One electron on the bare nuclei of C₆H₇P (SMILES Pc1ccccc1)

The 14 nuclei of C₆H₇P are fixed by this idealized Z-matrix, in bohr and degrees:
P1
C2 P1 3.43
C3 C2 2.65 P1 120.5
C4 C3 2.64 C2 120.5 P1 180
C5 C4 2.63 C3 120.1 C2 0
C6 C5 2.63 C4 119.9 C3 0
C7 C6 2.64 C5 120.1 C4 0
H8 P1 2.67 C2 98.3 C3 41
H9 P1 2.67 C2 98.3 C3 139
H10 C3 2.06 C2 120.7 P1 0
H11 C4 2.05 C3 119.9 C2 180
H12 C5 2.05 C4 120.1 C3 180
H13 C6 2.05 C5 120 C4 180
H14 C7 2.06 C2 120.7 P1 0
One nonrelativistic electron in ℝ³ has H = −½Δ − Σ Zᵢ/rᵢ in atomic units. We enclose the deepest levels of this ion, C₆H₇P⁵⁷⁺.

Bounds are rounded outwards (lower ones down, upper ones up). Percentages come from the printed numbers.

Near a nucleus Z, the other 13 attract by Φ + U₁ + U₂ + …, where the multipole Uₗ has the angular mean square (Mₗrˡ)²/(2l+1), so M₁ is the field. Its 1s level should be near e = −Z²/2 − Φ. Distances are shown rounded, but all sums use them unrounded.
P1: Φ = 6/3.43 + 2×6/5.29 + 2×6/7.76 + 6/8.73 + 2×1/2.67 + 2×1/5.57 + 2×1/9.36 + 1/10.8 ≈ 7.665, so e ≈ −120.165. The fields, 0.51 from C2, 0.21 from C7, 0.21 from C3, 0.14 from H8 and 9 more, combine to M₁ = 1.21; M₂ = 0.198 and M₃ = 0.069.

Cutting space into disjoint balls and their exterior, with Neumann conditions, lowers every level. For a nucleus alone in a ball of radius d, the slopes of hydrogen's regular s and p solutions at Zd give floors, in units of Z²: P (d = 1) has its first two levels above −0.501×225 and −0.126×225; C (d = 0.7) has no level under −0.522×36; H (d = 0.6) has no level under −2.557. In P1's ball the others attract by at most Σ Z/(distance − 1) ≈ 6/2.43 + 2×6/4.29 + 2×6/6.76 + 6/7.73 + 2×1/1.67 + 2×1/4.57 + 2×1/8.36 + 1/9.78, which rounds up to 9.8. The exterior's potential is harmonic, so it is lowest on some ball's surface. For each ball, here are that attraction, the floors under its first two levels, and the floor under the potential on its surface.
ball | others | first | second | surface
P1 | 9.8 | −122.6 | −38.2 | −24.8
C2 | 17.7 | −36.5 | – | −26.3
C3, C7 | 15.8 | −34.6 | – | −24.4
C4, C6 | 14.7 | −33.5 | – | −23.3
C5 | 14.5 | −33.3 | – | −23.1
H10 (the worst H) | 14.6 | −17.2 | – | −16.3
So at most one level lies under ρ = −38.2, set by P1's second level, and the ground energy is at least −122.6, against −1682 for the united atom. The balls tried give no ρ a full hartree above the 1s levels of C, so those aren't enclosed.

With that count, Temple's lower bound lies about σ²/(−38.2 − e) under the energy of a trial function with variance σ². A plain 1s has σ² ≈ M₁²/Z² + 9M₂²/2Z⁴ + 45M₃²/Z⁶. The factor 1 + Σ Uₗ(1/(lZ²) + r/((l+1)Z)), over l ≤ L, cancels those multipoles and gains about 9M₁²/4Z⁴ + 15M₂²/2Z⁶ + 525M₃²/8Z⁸.
P1: σ² ≈ 1.21²/225 + 0.198²/11250 + 0.069²/253125 ≈ 0.0065, and with every remainder bounded it is at most 0.0066, costing 0.0066/82.0 = 8.0×10⁻⁵. Polarizing gains 6.5×10⁻⁵ + 2.6×10⁻⁸ + 1.2×10⁻¹⁰, and leaves σ² ≤ 4.0×10⁻⁶, 5.2×10⁻⁸, 3.1×10⁻⁸ for L = 1, 2, 3.

Temple's and Ritz's bounds take 0.1 s of interval arithmetic. The table has the level's enclosure without polarization, its widths before rounding as L grows, and the best enclosure.
level | near | L=0 | widths at L=1, 2, 3 | best | width/Φ
1 | P1 | [−120.164720, −120.164639] | 5×10⁻⁸, 6×10⁻¹⁰, 3×10⁻¹⁰ | [−120.164704358, −120.164704357] | 1×10⁻⁸%

To more digits P1's e is in [−120.1646391, −120.1646390], so level 1 lies between 6.52×10⁻⁵ and 6.54×10⁻⁵ below it. The balls' −122.6 was 2.0% too low.